The spin of six strongly repelling electrons on a seven-site cluster with 13 bonds

The seven sites have one orbital each, and the 13 bonds are 1–2–…–7, 1–4, 1–7, 2–4, 2–5, 2–6, 2–7 and 3–7. The Hamiltonian is H = −t Σ hᵢⱼ + U Σ nᵢ↑nᵢ↓, where hᵢⱼ = Σσ (c†ᵢσ cⱼσ + h.c.) hops along a bond. Here t = −1, so energies are in units of |t|.

This finite Hubbard model holds six electrons, and E(S) is its lowest energy with total spin S. Which spin does the ground state have at large U, and from which U on can that be proved?

Each U that suffices for the proof is rounded up, as are bounds marked ≤, and any U up to which a trial state wins is rounded down. Ratios and percentages come from the printed numbers.

The one-electron levels are −2.22736, −1.61803, −1.46522, 0, 0.61803, 0.78394 and 3.90864. The fully polarized state fills the lowest six, for an energy of −3.9086 at any U. There is one hole, and the product of the matrix elements −t is positive around every loop, so Nagaoka's theorem puts that state among the lowest at U = ∞. Let T be the hopping, P project on states with no doubly occupied site, and Q = 1 − P. At U = ∞ only PTP is left.

S | multiplets in P | in Q | lowest of T | lowest of PTP
0 | 35 | 455 | −10.6212 | −3.3231
1 | 63 | 525 | −9.1560 | −3.5610
2 | 35 | 105 | −6.9199 | −3.7223
3 | 7 | 0 | −3.9086 | −3.9086

The septet wins at U = ∞, and since that state feels no repulsion, its energy E* ≈ −3.9086 is an upper bound at every U. For another spin, let γ be the height of PTP above E*, and κ the depth of T below E*, so that Q(H − E*)Q ≥ U − κ. With B = QTP, the Schur complement shows that this spin lies above E* once U > κ + ‖B(PTP − E*)⁻¹B†‖, and more crudely once U > κ + ‖B‖²/γ. For S = 2 the crude value is about 3.0113 + 17.67/0.1863. Keeping all of QHQ gives the exact U at which the spin passes E*. Each value is rounded up and verified (0.3 s in all), and covers every larger U.

S | κ | γ | ‖B‖² | U that suffices: crude | with the resolvent | with all of QHQ
0 | 6.7126 | 0.5855 | 27.05 | 53.0 | 27.3 | 19.3
1 | 5.2474 | 0.3476 | 24.78 | 76.6 | 30.8 | 24.5
2 | 3.0113 | 0.1863 | 17.67 | 97.9 | 29.2 | 25

So the ground state is a septet for every U ≥ 25. The crude test asks for 3.9 times that, and the resolvent for 1.23 times. Trial states show where full polarization fails. Moving the top electron to the lowest orbital with its spin reversed gains 3.0113, and costs U times the double occupancy Σ⟨nᵢ↑⟩⟨nᵢ↓⟩ = 2×0.746×0.244 + 0.717×0.062 + 2×0.821×0.181 + 2×0.575×0.044 ≈ 0.756. A Gutzwiller factor g on the doubly occupied amplitudes trades one for the other.

g | ⟨T⟩ − E* ≤ | double occupancy ≤ | beats E* for U <
1 | −3.0112 | 0.75622 | 3.98
0.7 | −2.8532 | 0.60318 | 4.73
0.5 | −2.3880 | 0.43679 | 5.46
0.3 | −1.3156 | 0.21826 | 6.02
0.2 | −0.4910 | 0.11039 | 4.44
0.1 | 0.4664 | 0.03009 | never

The best state with one reversed spin beats E* up to U = 24.9. The threshold for full polarization therefore lies between 24.9 and 25. The table's best Gutzwiller state gets to 24% of the latter. Uncertified values of E(S) − E*, for the spins that depend on U, are:

U | S = 0 | S = 1 | S = 2
1 | −5.360 | −4.277 | −2.302
2 | −4.183 | −3.469 | −1.709
5 | −1.896 | −1.853 | −0.740
10 | −0.678 | −0.719 | −0.286
20 | 0.022 | −0.089 | −0.047
50 | 0.359 | 0.183 | 0.093
100 | 0.472 | 0.266 | 0.140

Other electron numbers N < 7 go the same way.

N | E* | other S | κ | γ | ‖B‖² | U with the resolvent | with all of QHQ
2 | −3.8454 (S = 1) | 0 | 0.6093 | 0.0953 | 16.71 | 23.4 | 19
3 | −5.3106 (S = 3/2) | 1/2 | 0.7622 | 0.2761 | 18.30 | 12.5 | 8.16
4 | −5.7500 (S = 1) | 0 | 1.9408 | 0.4520 | 23.50 | 18.1 | 13.3
4 | the same | 2 | −0.4394 | 0.4394 | 0.00 | 0 | 0
5 | −5.0345 (S = 3/2) | 1/2 | 4.1215 | 0.1205 | 24.57 | 90.5 | 84.9
5 | the same | 5/2 | −0.3419 | 0.3419 | 0.00 | 0 | 0